The one-dimensional soft-Coulomb model of [Li–H]⁺

Three electrons on a continuous line repel by w(r) = 1/√(r² + 0.5625), in atomic units. Fixed nuclei of charges 3 and 1 at x = −1 and 1 attract each with v(x) = −3/√((x + 1)² + 0.5625) − 1/√((x − 1)² + 0.5625). E is the lowest doublet, and E′ the second doublet. Nuclear repulsion is not included.

Bounds, including those on v, orbital energies and Onsager's cost, are rounded outwards (lower ones down, upper ones up). Gaps and the percentage recovered come from the printed numbers.

Cutting the line at ±13 with Neumann conditions can only lower E, and v ≥ −0.321 outside. With one, two or three electrons out there, their repulsion dropped and the rest bounded as below, the energy is at least −6.084 − 0.321 = −6.405, −3.530 − 2 × 0.321 = −4.172 or −3 × 0.321 = −0.963. So a lower bound for |x| < 13 holds on the whole line, up to −6.405.

At the nuclei, v(−1) = −4 − 1/√4.5625 = −4.468 and v(1) = −3/√4.5625 − 4/3 = −2.738. Inside the cuts, orbitals 1 to 6 have energies of at least −3.530, −2.350, −1.649, −1.113, −0.802, −0.599. Dropping w gives E ≥ −2 × 3.530 − 2.350 = −9.410.

Onsager: w is positive definite, so the three electrons with countercharges 1.7 and 0.8 at −1 and 1 have energy ≥ 0, self-terms included. In place of their repulsion, v becomes −1.3/√((x + 1)² + 0.5625) − 0.2/√((x − 1)² + 0.5625), at a cost of ½(3 + 1.7² + 0.8²)w(0) + 1.36w(2) ≤ 4.991. The new levels inside the cuts give E ≥ −2 × 1.264 − 0.604 − 4.991 = −8.123, recovering 59% of w's effect (about 2.18).

A preliminary trial state gives E ≤ −7.22. Bazley's inequality w ≥ P[P(w + c)⁻¹P]⁻¹P − c holds for any projection P and shift c > 0. If P keeps the orbital products with energy under the cutoff −7.22 + 3c, all others stay at or above −7.22, and a finite matrix gives the bound. Projected singly, the pairs in the orbitals (1,1,2), even or odd under exchange, would trade means for harmonic means:
pair | number | ⟨w⟩ | 1/⟨1/(w + 0.15)⟩ − 0.15
(1,1) even | 1 | 1.007 | 0.932
(1,2) odd | 1.5 | 0.723 − 0.116 ≈ 0.607 | 0.550
(1,2) even | 0.5 | 0.723 + 0.116 ≈ 0.839 | 0.726
First order is about −9.410 + 1.007 + 1.5 × 0.607 + 0.5 × 0.839 ≈ −7.073. The cutoff −6.77 keeps 19 doublets and gives −7.268. The best trial state's main configurations in the first eight orbitals have these uncertified weights.
orbitals | energy | in that matrix's lowest state | in the best trial state
(1,1,2) | −2 × 3.530 − 2.350 = −9.410 | 0.8713 | 0.8583
(1,1,3) | −2 × 3.530 − 1.649 = −8.709 | 0.0662 | 0.0686
(1,1,4) | −2 × 3.530 − 1.113 = −8.173 | 0.0407 | 0.0448
(1,2,3) | −3.530 − 2.350 − 1.649 = −7.529 | 0.0177 | 0.0214
(1,1,6) | −2 × 3.530 − 0.599 = −7.659 | 0.0011 | 0.0012
(1,2,4) | −3.530 − 2.350 − 1.113 = −6.993 | 0.0007 | 0.0009
(1,2,2) | −3.530 − 2 × 2.350 = −8.230 | 0.0014 | 0.0008
all others | – | 0.0009 | 0.0040

Rayleigh–Ritz with walls at ±13 gives upper bounds, and gaps are relative to w's effect, 2.18.
c | cutoff | Neumann states | lower | upper | gap | time
0.15 | −6.77 | 19 | −7.268 | −7.217 | 2.3% | 50 ms
0.5 | −5.72 | 50 | −7.244 | −7.221 | 1.1% | 70 ms
1 | −4.22 | 178 | −7.2318 | −7.2246 | 0.33% | 0.11 s
2 | −1.22 | 1119 | −7.2276 | −7.2259 | 0.078% | 0.99 s
So −7.2276 ≤ E ≤ −7.2259. The trial state has ⟨Σw⟩ ≈ 2.02 and largest natural occupations 1.992, 0.999, 0.007, 0.002, with 2.02 and 0.98 electrons nearest to x = −1 and 1.

The same method encloses the other state.
state | bound without w (inside the cuts) | main orbitals and weight | lower | upper | minus E
second doublet | −8.709 | (1,1,3), 71% | −6.6811 | −6.6795 | [0.5448, 0.5481]

Moving the two nuclei gives:
distance | nuclear repulsion | that plus E | E′ − E
1 | 3w(1) = 2.4000 | [−5.4296, −5.4255] | [0.4990, 0.5065]
1.5 | 3w(1.5) = 1.7889 | [−5.7151, −5.7115] | [0.5282, 0.5349]
2 | 3w(2) = 1.40449 | [−5.8232, −5.8214] | [0.5448, 0.5481]
2.5 | 3w(2.5) = 1.1494 | [−5.8670, −5.8640] | [0.5373, 0.5477]
3.5 | 3w(3.5) = 0.8381 | [−5.8893, −5.8826] | [0.4889, 0.5031]
The total falls at each step outwards.